Bounds from closed walks for the Hubbard model on a chain with four-rings and three sites per cell at n = 1

Spin-½ electrons move on an infinite one-dimensional lattice with sites A, B and C in each cell. Each cell's bonds, with the far end's cell offset in brackets, are of three types:
  α: A–B, A–C, with t = 1
  β: A–A(1), with t = 1
  γ: B–C(1), with t = 2
Coordination numbers are 4 for A, and 2 for B and C.

  H = −Σ_bonds t T_ij + Σ_sites U d_i,

with T_ij = Σ_σ (c†_iσ c_jσ + h.c.), n_i = n_i↑ + n_i↓ and d_i = n_i↑ n_i↓. Here U = 4. There is n = 1 electron per site, and e is the ground-state energy per site. What do closed walks prove about e and ⟨d⟩?

Bounds are rounded outwards (lower ones down, upper ones up). Gaps come from the printed bounds, as does the percentage after “at least”, which is rounded down.

The Langer–Mattis bound. The lattice is bipartite, so averaging over particle–hole conjugation makes every ⟨n_iσ⟩ = ½. Then b_iσ = (2n_i,−σ − 1)c_iσ has {b, b†} = 1 and ⟨{c, b†}⟩ = 0, so c and b obey Pauli's principle as two orbitals would. Since d = (c†b + b†c)/4 + n_σ/2, H is quadratic in them apart from U/4 per site, and a level ε of the hopping matrix gives the block [[ε, 0.5], [0.5, 0]] for each spin. Filling the negative levels gives
  e ≥ 1 − avg √(ε² + 1),
where avg is the mean over that matrix's spectrum. The Fermi sea in a staggered magnetic field ±Δ has ⟨d_i⟩ = ¼ − m_i², m_i being its staggered shift of ⟨n_i↑⟩. With |U|m² ≥ 2Δm − Δ²/|U|,
  e ≤ 1 + Δ²/4 − avg √(ε² + Δ²).

At wave number k the levels solve ε³ + (2 cos k)ε² − 6ε − 4 cos k = 0. Let w count the walks of j steps to each site, weighted by the product of their t. Then Σw², averaged over the start, is M_2j = avg ε^2j.
  From A, by j:
    1: 1 on A(−1), B, C, A(1). Σw² = 4.
    2: 4 on A; 3 on B(−1), C(1); 1 on A(−2), C(−1), B(1), A(2). Σw² = 38.
    3: 10 on B, C; 9 on A(−1), A(1); 3 on B(−2), C(2); 1 on A(−3), C(−2), B(2), A(3). Σw² = 384.
    4: 38 on A; 29 on B(−1), C(1); 15 on C(−1), B(1); 14 on A(−2), A(2); 3 on B(−3), C(3); 1 on A(−4), C(−3), B(3), A(4). Σw² = 3990.
    5: 96 on A(−1), B, C, A(1); 44 on B(−2), C(2); 20 on C(−2), B(2); 19 on A(−3), A(3); 3 on B(−4), C(4); 1 on A(−5), C(−4), B(4), A(5). Σw² = 42280.
    6: 384 on A; 288 on B(−1), C(1); 184 on C(−1), B(1); 179 on A(−2), A(2); 59 on B(−3), C(3); 25 on C(−3), B(3); 24 on A(−4), A(4); 3 on B(−5), C(5); 1 on A(−6), C(−5), B(5), A(6). Σw² = 454524.
  From B (and likewise C), by j:
    1: 2 on C(1); 1 on A. Σw² = 5.
    2: 5 on B; 3 on A(1); 1 on A(−1), C. Σw² = 36.
    3: 13 on C(1); 10 on A; 3 on B(−1), B(1), A(2); 1 on A(−2), C(−1). Σw² = 298.
    4: 36 on B; 29 on A(1); 16 on C; 15 on A(−1); 9 on C(2); 3 on B(−2), B(2), A(3); 1 on A(−3), C(−2). Σw² = 2728.
    5: 101 on C(1); 96 on A; 47 on B(−1), B(1); 44 on A(2); 21 on C(−1); 20 on A(−2); 9 on C(3); 3 on B(−3), B(3), A(4); 1 on A(−4), C(−3). Σw² = 26722.
    6: 298 on B; 288 on A(1); 190 on C; 184 on A(−1); 138 on C(2); 62 on B(−2), B(2); 59 on A(3); 26 on C(−2); 25 on A(−3); 9 on C(4); 3 on B(−4), B(4), A(5); 1 on A(−5), C(−4). Σw² = 273328.
So M_2 = (4 + 2 × 5)/3 = 14/3, M_4 = (38 + 2 × 36)/3 = 110/3, M_6 = (384 + 2 × 298)/3 = 980/3, M_8 = (3990 + 2 × 2728)/3 = 9446/3, M_10 = 31908 and M_12 = 1001180/3.

In x = ε², the square root has negative even derivatives and positive odd ones. So Gauss's quadrature overestimates its mean, and Radau's, with an extra node at x = 0, underestimates it.
  One Gauss node, at M_2: e ≥ 1 − √(14/3 + 1) ≥ −1.3805.
  One Radau node, at M_4/M_2 = 55/7 with weight M_2²/M_4 = 98/165, and Δ = 1.3: 1 + 0.4225 − (67/165) × 1.3 − (98/165)√(55/7 + 1.69) gives e ≤ −0.9405.
More nodes are zeros of the orthogonal polynomials P_(j+1) = εP_j − a_j P_(j−1), with a_j = 14/3, 67/21, 1215/469, 13993/3015, 43483/29985, ≈3.3210. Numbers marked ≈ are rounded from exact fractions, which the later steps use. An equation with ≈ has rounded coefficients, and the nodes solve the exact one. Each sum is of weight × square root, and its bound is certified from unrounded values.
  Gauss, to M_6: 67x² − 700x + 810 = 0 at 1.32524 and 9.12252; 0.57146 × 1.52487 + 0.42854 × 3.18159 ≈ 2.23484, so e ≥ −1.2349.
  Radau, to M_8, Δ = 1.23: 45x² − 679x + 2185 = 0 at 4.65254 and 10.43634; 0.30496 × 1.23000 + 0.44729 × 2.48303 + 0.24775 × 3.45677 ≈ 2.34215, so e ≤ −0.9639.
  Gauss, to M_10: x³ − 16.539x² + 63.706x − 17.532 ≈ 0 at 0.29781, 5.46078 and 10.78046; 0.36481 × 1.13921 + 0.43041 × 2.54181 + 0.20478 × 3.43227 ≈ 2.21248, so e ≥ −1.2125.
  Radau, to M_12, Δ = 1.22: x³ − 19.86x² + 113.82x − 178.78 ≈ 0 at 2.58512, 6.30356 and 10.97133; 0.27505 × 1.22000 + 0.19840 × 2.01830 + 0.34774 × 2.79141 + 0.17881 × 3.52983 ≈ 2.33785, so e ≤ −0.9657.
Walks of 16 steps give −1.2108 ≤ e ≤ −0.9663, and of 24 or 32 steps give −1.2107 ≤ e ≤ −0.9664, in <0.1 s. By Radau's rule the lower formula is at most −1.2106.

Anderson's bound instead spreads one cell of H − μN over equivalent terms of an operator h on the sites A0 B0 A1 B1 C1 A2, numbered from 1, and takes its lowest level over all particle numbers. Sites are named by position, so B1 is site B of cell 1. The best weights, at μ = 2, round to
  h = −0.84 T_12 − 0.12 T_34 − 1.04 T_35 − 0.67 T_13 − 0.33 T_36 − 2 T_25 + 0.39 d_1 + 3.58 d_3 + 0.03 d_6 + 4.17 d_2 + 3.83 d_5 − 0.19 n_1 − 1.79 n_3 − 0.02 n_6 − 2.09 n_2 − 1.91 n_5.
With 0, 1, 2, … electrons the lowest levels are about 0.00, −4.37, −7.71, −9.04, −9.44, −9.490, −9.491, −9.490, −9.44, −9.04, −7.71, −4.37, 0.00. The proved minimum gives e ≥ [−9.4909 + 2 × 3]/3 ≥ −1.1637. A separate certificate, not shown, has less rounded coefficients, and its own minimum over all particle numbers gives −1.1636.
Below, U varies, and the best bounds' gap is relative to |upper bound|.
U | Langer–Mattis | cluster | upper bound | gap
1 | −1.6377 | −1.6663 | −1.5952 | 2.7%
2 | −1.4702 | −1.4711 | −1.3558 | 8.4%
4 | −1.2107 | −1.1636 | −0.9664 | 20%
8 | −0.8674 | −0.7792 | −0.5550 | 40%
16 | −0.5265 | −0.4405 | −0.2880 | 53%
The cluster is better at U = 4, 8 and 16. At large U the two formulas tend to −(28/3)/|U| and −(14/3)/|U|.

At U = 4, a matrix-product state of bond dimension 100 improves the upper bound to −1.1091, so at least 58% of the gap between the two 32-step bounds lies on the upper side. Thus −1.1636 ≤ e ≤ −1.1091. The lower bound comes from the separate certificate for the cluster. Since e is concave in U with slope ⟨d⟩, the chord to U = 8 gives ⟨d⟩ ≥ (−0.7792 + 1.1091)/4 ≥ 0.082, and that to U = 1 gives ⟨d⟩ ≤ (−1.1091 + 1.6377)/3 ≤ 0.177. Uncertified, the lower formula's slope is 0.111, and the best trial state has 0.128.